Freezing one spin at a time: a lower bound for a 12-site piece of the triangular lattice in the Hubbard model

The sites, with one orbital each, lie on a triangular grid:

   1   2       3   4
 5       6   7       8
   9  10      11  12

The 13 nearest-neighbour bonds are 1–2, 3–4, 6–7, 9–10, 11–12, 1–5, 2–6, 3–7, 4–8, 5–9, 6–10, 7–11 and 8–12. The Hamiltonian is H = −t Σ hᵢⱼ + U Σ nᵢ↑nᵢ↓, where hᵢⱼ = Σσ (c†ᵢσ cⱼσ + h.c.) hops along a bond. Here t = 1 and U = 8, so energies are in units of t.

We bound E₀, the lowest energy of this finite lattice model with 10 electrons, from below using only 12×12 matrices.

Bounds are rounded outwards (lower ones down, upper ones up), unless marked “about”. Gaps and percentages come from the printed numbers.

The one-electron levels are ±2.278, ±1.891, ±1.317, ±1 (twice) and ±0.705, so 10 free electrons close a shell below a gap of 0.295. Minimizing the one-body part and the interaction separately gives about −14.97. From above, the best determinant found, which breaks spin symmetry with |n↑ − n↓| up to 0.93, gives −5.191 and a Lanczos vector of spin 0 over 627,264 determinants gives E₀ ≤ −7.200, a correlation energy of 2.009.

Every multiplet has a state with five electrons of each spin. Write H = H↑ + H↓, where H↑ has the up spins' one-body terms and half of the interaction. The down electrons don't move in H↑ (a Falicov–Kimball model), so its minimum is found by freezing them on five sites, raising those by 4, and filling the lowest five levels. H↓ has the same minimum. There are 792 patterns, in 148 symmetry classes, and all were bounded in interval arithmetic in <0.01 s. These are the lowest eight and the highest two. A bond is cut if just one of its ends holds a frozen electron.

frozen on | equivalent patterns | bonds cut | moving electrons there | energy ≥
{1, 2, 4, 9, 10} | 4 | 6 | 0.26 | −4.2969
{1, 2, 4, 5, 10} | 8 | 6 | 0.25 | −4.2705
{1, 2, 3, 9, 10} | 4 | 6 | 0.26 | −4.2445
{1, 3, 5, 9, 11} | 2 | 6 | 0.23 | −4.2302
{1, 2, 3, 5, 10} | 8 | 6 | 0.25 | −4.2174
{1, 2, 8, 9, 10} | 2 | 6 | 0.28 | −4.2168
{1, 2, 7, 9, 10} | 2 | 7 | 0.30 | −4.2097
{1, 3, 5, 8, 9} | 4 | 6 | 0.24 | −4.2021
{1, 4, 6, 9, 12} | 2 | 11 | 0.38 | −3.3747
{1, 4, 6, 7, 9} | 4 | 10 | 0.39 | −3.3269

With {1, 2, 4, 9, 10} frozen, the filled levels are −1.990, −1.239, −0.496, −0.347 and −0.225, and the next is 1.116. Before rounding, the filled levels add up to the table's first energy, so E₀ ≥ 2×(−4.2969) = −8.5938. That closes 82% of the distance from −14.97 to the upper bound and leaves 69% of the correlation energy.

Nothing yet makes the frozen and the moving electrons share one density, as the two spins do at Sᶻ = 0 in any multiplet. Adding Σ wᵢ(nᵢ↑ − nᵢ↓) to H↑ and subtracting it from H↓ leaves H unchanged, and keeps the halves mirror images. A moving electron now pays wᵢ and a frozen one −wᵢ. The table gives mean densities per spin and site for the pattern above, each rounded on its own, and tuned values of w, with w₁ = 0.

equivalent sites | frozen | moving | trial state | w
1, 4, 9, 12 | 3/4 | 0.17 | 0.43 | 0
2, 3, 10, 11 | 1/2 | 0.37 | 0.43 | 0
5, 8 | 0 | 0.79 | 0.40 | 0.01
6, 7 | 0 | 0.64 | 0.39 | 0.07

lowest patterns now | bonds cut | filled levels' sum ≥ | Σw over the pattern | energy ≥
{2, 5, 6, 8, 9} | 7 | −4.1153 | 0.09 | −4.2053
{2, 3, 5, 6, 9} | 7 | −4.1200 | 0.08 | −4.2000
{2, 5, 6, 7, 9} | 6 | −4.0482 | 0.15 | −4.1982
{1, 2, 7, 9, 10} | 7 | −4.1262 | 0.07 | −4.1962
{1, 2, 4, 9, 10} | 6 | −4.1924 | 0 | −4.1924
{1, 2, 4, 5, 10} | 6 | −4.1742 | 0.01 | −4.1842

So E₀ ≥ 2×(−4.2053) = −8.4106, and the gap shrinks by 13%, to 60% of the correlation energy. For other U and electron numbers N the same steps give:

U | N | a lowest pattern at w = 0 | bonds cut | E₀ ≥ | with tuned w | E₀ ≤ (determinant)
−4 | 10 | {1, 4, 6, 9, 11} | 11 | −27.774 | −27.696 | −25.307
0.5 | 10 | {2, 3, 5, 6, 8} | 9 | −14.090 | −14.010 | −13.918
2 | 10 | {2, 3, 5, 6, 9} | 7 | −12.001 | −11.952 | −10.792
4 | 10 | {1, 2, 4, 9, 10} | 6 | −10.259 | −10.222 | −7.488
16 | 10 | {1, 3, 4, 5, 9} | 4 | −7.478 | −7.245 | −4.286
8 | 4 | {1, 5} | 2 | −7.862 | −7.670 | −6.563
8 | 6 | {1, 2, 3} | 4 | −9.771 | −9.519 | −8.204
8 | 8 | {1, 2, 5, 9} | 2 | −10.828 | −10.683 | −6.943
8 | 12 | {1, 3, 6, 8, 9, 11} | 13 | −5.544 | −5.544 | −3.189
8 | 14 | {1, 2, 5, 6, 7, 8, 10} | 6 | 7.406 | 7.589 | 10.812
8 | 16 | {1, 2, 3, 5, 6, 7, 9, 10} | 2 | 21.172 | 21.317 | 25.057